Weighted cluster bounds for the Hubbard model on the Bernal stack of honeycomb lattices at n = 1

Spin-½ electrons move on an infinite three-dimensional lattice with sites A, B, C and D in each cell. Each cell's bonds, with the far end's cell offset in brackets, are of two types:
  α (in the layers): A–B, C–D, B–A(1,0,0), D–C(1,0,0), B–A(0,1,0), D–C(0,1,0), with t = 1
  β (between layers): B–C, C–B(0,0,1), with t = 0.25
Coordination numbers are 3 for A and D, and 5 for B and C.

  H = −Σ_bonds t T_ij + Σ_sites (U/2) q_i²,

with T_ij = Σ_σ (c†_iσ c_jσ + h.c.) and q_i = n_i − 1. Here U = 4. There is n = 1 electron per site, and e is the ground-state energy per site. How well do clusters of 2 to 8 sites, and stars, bound e from below?

Bounds are rounded outwards (lower ones down, upper ones up), and levels are rounded down unless marked “about”. Unless stated otherwise, gaps and percentages come from the printed numbers.

Single bonds. Sharing each site's terms equally among its bonds writes H as a sum of two-site operators h.
  α, 6 per cell (1 = A, 2 = B): h = −T_12 + (2/3) q_1² + 0.4 q_2². Its covalent and even ionic singlets form [[0, −2], [−2, 16/15]]. With N = 0 to 4 electrons the lowest levels are 16/15, 8/15 − (1/15)√229 ≥ −0.4756, 8/15 − (2/15)√241 ≥ −1.5366, 8/15 − (1/15)√229 ≥ −0.4756 and 16/15.
  β, 2 per cell (1 = B, 2 = C): h = −0.25 T_12 + 0.4(q_1² + q_2²). Its covalent and even ionic singlets form [[0, −0.5], [−0.5, 0.8]]. The levels are 0.8, 0.15, 0.4 − 0.1√41 ≥ −0.2404, 0.15 and 0.8.
The minima add, so e ≥ [6 × (−1.5366) + 2 × (−0.2404)]/4 = −2.4251.

Stars. Give each site its own terms and half of each of its bonds. Its neighbours then enter through a single orbital 2, with hopping ½√(Σt²).
  A and D: Σt² = 3 × 1², so h = −√0.75 T_12 + 2 q_1², with lowest levels 2, 1 − 0.5√7 ≥ −0.3229, −1, 1 − 0.5√7 ≥ −0.3229 and 2 for N = 0 to 4.
  B and C: Σt² = 3 × 1² + 2 × 0.25², so h = −√0.78125 T_12 + 2 q_1², with lowest levels 2, 1 − 0.125√114 ≥ −0.3347, 1 − 0.25√66 ≥ −1.0311, 1 − 0.125√114 ≥ −0.3347 and 2 for N = 0 to 4.
So e ≥ [2 × (−1.0000) + 2 × (−1.0311)]/4 ≥ −1.0156.

Upper bounds come from trial states. Uncorrelated sites, filled at random so as to minimize just the on-site terms, have energy 0. A Hartree–Fock state (local spins up to 0.34, hardly any net spin) gives e ≤ −0.6838. Separate rods holding 3/4 of the bonds, in matrix-product states of bond dimension 120, give e ≤ −0.6379. A gap is the distance from a lower bound to −0.6838, relative to the energy 0.6838 gained over the uncorrelated sites.

Anderson's clusters. Averaging a ground state over the lattice's symmetries keeps its energy and gives equivalent terms equal means. The equivalent sites are A ~ D and B ~ C. So if a cluster operator h has the same total coefficient, for each type of term, as one cell of H, then 4e = ⟨h⟩, which is at least the lowest level λ of h over all sectors of particle number and Sᶻ. Particle–hole symmetry makes a chemical potential unnecessary. A cluster's means refer to the lowest state of h, or to a mixture if there are several. The table gives the lower bound on e when each total is shared equally, and when the shares are optimized. Sites are named by position, so B100 is site B of cell (1,0,0).
row | sites | shape | bonds | largest sector | equal weights | optimized | gap | seconds
(a) | A000 B000 C000 | path | 1α 1β | 9 | −2.3499 | −2.1716 | 218% | <0.1
(b) | B000 C000 D000 A010 | path | 2α 1β | 36 | −2.1715 | −2.1715 | 218% | <0.1
(c) | B000 C000 D000 C010 | path | 2α 1β | 36 | −1.5378 | −1.4704 | 115% | <0.1
(d) | A000 B000 C000 A010 A100 | star | 3α 1β | 100 | −1.2785 | −1.1023 | 61% | <0.1
(e) | B000 C000 D000 C010 C100 | tree | 3α 1β | 100 | −1.2084 | −1.1702 | 71% | <0.1
(f) | B000 C000 D000 A010 B010 C010 | 6-ring | 4α 2β | 400 | −1.4417 | −1.4417 | 111% | <0.1
(g) | C000 A001 B001 C001 A011 A101 | star | 3α 2β | 400 | −1.3411 | −1.0936 | 60% | 0.1
(h) | B000 C000 A010 B010 A100 B100 A110 | 6-ring, one dangling site | 6α 1β | 1225 | −1.2937 | −1.2162 | 78% | 0.5
(i) | B001 C010 A011 B011 C011 A021 A111 | tree | 4α 2β | 1225 | −1.4114 | −1.0445 | 53% | 0.8
(j) | B000 C000 D000 A010 B010 A100 B100 A110 | 6-ring, two dangling sites | 7α 1β | 4900 | −1.3565 | −1.2162 | 78% | 6
(k) | B011 C100 A101 B101 C101 A111 B111 A201 | tree | 5α 2β | 4900 | −1.2665 | −0.9771 | 43% | 2
With equal weights (f), (g), (h), (i), (j) and (k) each lose to some smaller cluster. Optimized, (d) with 5 sites beats every equal-weight row. At equal size, optimized (g) beats (f), (i) beats (h) and (k) beats (j) despite having fewer bonds.

Number the sites as listed, from 1. Row (a) has bonds α 12, β 23. Its optimized weights round to
  h = −6 T_12 − 0.5 T_23 + 4 q_1² + 4 q_2².
With 0, 1, 2, … electrons the lowest levels are about 8.00, −2.01, −8.686, −8.686, −8.686, −2.01, 8.00. The proved minimum gives e ≥ −8.6862/4 ≥ −2.1716.

Row (d) has bonds α 12 24 25, β 23. Its optimized weights round to
  h = −6(T_12 + T_24 + T_25)/3 − 0.5 T_23 + 4(q_1² + q_4² + q_5²)/3 + 4.01 q_2² − 0.01 q_3².
The levels are about 8.00, 1.59, −2.51, −3.52, −4.406, −4.411, −4.406, −3.52, −2.51, 1.59, 8.00. The proved minimum gives e ≥ −4.4106/4 ≥ −1.1027. A separate certificate, not shown, has less rounded coefficients, and its own minimum over all particle numbers gives −1.1023.

Row (g) has bonds α 23 35 36, β 13 34. Its optimized weights round to
  h = −6(T_23 + T_35 + T_36)/3 − 0.5(T_13 + T_34)/2 + 4(q_2² + q_5² + q_6²)/3 + 4 q_3².
The levels are about 8.00, 1.61, −2.48, −3.49, −4.367, −4.374, −4.374, −4.374, −4.367, −3.49, −2.48, 1.61, 8.00. The proved minimum gives e ≥ −4.3742/4 ≥ −1.0936.

Row (k) has bonds α 16 34 46 48 67, β 24 45. In its certificate, h is the sum over rows of the coefficient times the average of the operators.
operators | equal share | mean at equal shares (uncertified) | optimized coefficient, rounded
T_ij on α bonds, total −6:
  T_16, T_67 | 2/5 | 1.25 | −1.66
  T_34, T_48 | 2/5 | 1.21 | −2.26
  T_46 | 1/5 | 0.69 | −2.08
q_i² on A and D, total 4:
  q_3², q_8² | 2/3 | 0.21 | 0.42
  q_6² | 1/3 | 0.38 | 3.58
q_i² on B and C, total 4:
  q_1², q_7² | 2/5 | 0.24 | 0.08
  q_2², q_5² | 2/5 | 0.01 | 0
  q_4² | 1/5 | 0.39 | 3.92
The terms that leave no choice add −0.5(T_24 + T_45)/2.
The levels are about 8.00, 1.82, −2.31, −3.11, −3.77, −3.882, −3.905, −3.908, −3.908, −3.908, −3.905, −3.882, −3.77, −3.11, −2.31, 1.82, 8.00. The proved minimum gives e ≥ −3.9084/4 = −0.9771. Equal weights let ⟨T_16⟩ exceed ⟨T_46⟩ by 0.56, and the optimum brings both to about 1.01.

Reweighting (k) gains 0.2894, or 50% of its gap at equal weights. By the unrounded bounds of separate runs, reweighting only q_i² gives 73% of that gain and only T_ij gives 14%.

The gap 0.2933 of (k) splits among the terms of H by the difference of their uncertified means:
term | coefficient per site | mean in the bound | in the best trial state | part of the gap
T_ij on α bonds | −1.5 | 1.0101 | 0.8101 | 0.300
T_ij on β bonds | −0.125 | 0.2376 | 0.1888 | 0.006
q_i² on A and D | 1 | 0.2753 | 0.2734 | −0.002
q_i² on B and C | 1 | 0.2925 | 0.2814 | −0.011

Result: −0.9771 ≤ e ≤ −0.6838, a gap of 43%. The lower bound comes from row (k), as worked above.